Bosons in a Landau level at ν = 1 with V₀ and V₂ repulsion: bounds in the thermodynamic limit

Bosons are restricted to a Landau level of the infinite plane, at filling ν = 1. Pairs of relative angular momentum m have the energies V₀ = 1 and V₂ = 0.5, and the others none. The magnetic length is 1. Bound e, the least energy per particle of a translation-invariant state.

Bounds are rounded outwards (lower ones down, upper ones up). Gaps come from the printed numbers.

Uncorrelated bosons have e₀ = 2ν Σ V_m = 3. A condensate with one vortex per cell has e = ν Σ_G u(G) over the reciprocal lattice, with u = Σ V_m L_m(G²) exp(−G²/2) = (3/2 − G² + (1/4) G⁴) exp(−G²/2). Averaged over translations, these bound e from above. Each u is taken at the unrounded G, and r collects the further shells and the rounding.
Triangular, G ≈ 0, 2.69, 4.67, 5.39: 1·[1.5 + 6·0.197 + 6·0.00184 + 6·9.14×10⁻⁵ + r] ≤ 2.693, with r ≈ −0.001.
Square, G ≈ 0, 2.51, 3.54, 5.01: 1·[1.5 + 4·0.220 + 4·0.0531 + 4·0.000468 + r] ≤ 2.594, with r ≈ −0.0007.
Rectangular of aspect 2.25 (the best of 32 further shapes), G ≈ 0, 1.67, 3.34, 3.76: 1·[1.5 + 2·0.163 + 2·0.0808 + 2·0.0318 + r] ≤ 2.101, with r ≈ 0.049.

The pair projector on m has the Fourier transform 4π L_m(q²) exp(−q²/2), with Laguerre's L_m. A positive-definite interaction costs at least its Hartree energy less its self-energy, which for that projector is ν − (−1)^m per particle. Pairs with odd m don't occur, so their energies can be changed freely, and the others can be lowered. So use any pair energies w_m with w_m ≤ V_m for even m and P(x) = Σ w_m L_m(x) ≥ 0 for x = q² ≥ 0. Then e ≥ 2 Σ_odd w_m.
With w₀, …, w₃ = 1, 0.41, 0.29, 0, Σ w_m L_m(x) = 1.7 − 0.99 x + 0.29 x²/2!. An exact root count shows P ≥ 0, with a local minimum of 0.010 at q ≈ 1.85. So e ≥ 0·1.29 + 2·0.41 ≥ 0.820.
With w₀, …, w₅ = 1, 0.446, 0.387, 0.119, 0, −0.015, Σ w_m L_m(x) = 1.937 − 1.502 x + 0.594 x²/2! + 0.031 x³/3! − 0.075 x⁴/4! + 0.015 x⁵/5!. An exact root count shows P ≥ 0, with local minima of 0.00028 at q ≈ 1.64 and 0.33 at q ≈ 3.83. So e ≥ 0·1.387 + 2·0.55 ≥ 1.100.

The table gives the best such bound, with w_m to six places, as more m are used, so its rows are separate certificates that can beat the more coarsely rounded working above. It also describes the dual optimum (uncertified): the rings where P = 0, which carry all its structure factor, and its pairs per particle in each channel, which would be 2 without correlations.
m ≤ | e ≥ | gap | first rings, q | pairs, m = 0, 2, … | time
1 | 0.000 | 234% | – | – | 0.1 s
3 | 0.828 | 142% | 1.85 | 0.83, 0 | 0.4 s
5 | 1.103 | 111% | 1.64, 3.85 | 1.10, 0, 5.75 | 0.4 s
7 | 1.107 | 111% | 1.64, 3.82 | 1.11, 0, 5.64, 0 | 0.4 s
9 | 1.117 | 109% | 1.63, 3.77 | 1.12, 0, 5.45, 0.98 | 0.4 s
13 | 1.141 | 107% | 1.61, 3.55, 4.32 | 1.14, 0, 5.03, 2.30 | 0.6 s
21 | 1.144 | 106% | 1.61, 3.52, 4.23 | 1.14, 0, 4.99, 2.38 | 0.8 s
33 | 1.145 | 106% | 1.61, 3.50, 4.07 | 1.15, 0, 4.97, 2.43 | 1 s
So 1.145 ≤ e ≤ 2.101, with the lower bound from the row m ≤ 33, whose own certificate isn't printed. Gaps are shares of e₀ − 2.101 = 0.899, and include the trial state's error.

Other fillings, with m ≤ 21:
ν | e ≥ | e ≤ | best state tried
2/3 | 0.494 | 1.401 | rectangular of aspect 2.25
3/2 | 2.143 | 3.151 | rectangular of aspect 2.25
3 | 5.202 | 6.302 | rectangular of aspect 2.25
6 | 11.342 | 12.603 | rectangular of aspect 2.25
20 | 40.006 | 42.010 | rectangular of aspect 2.25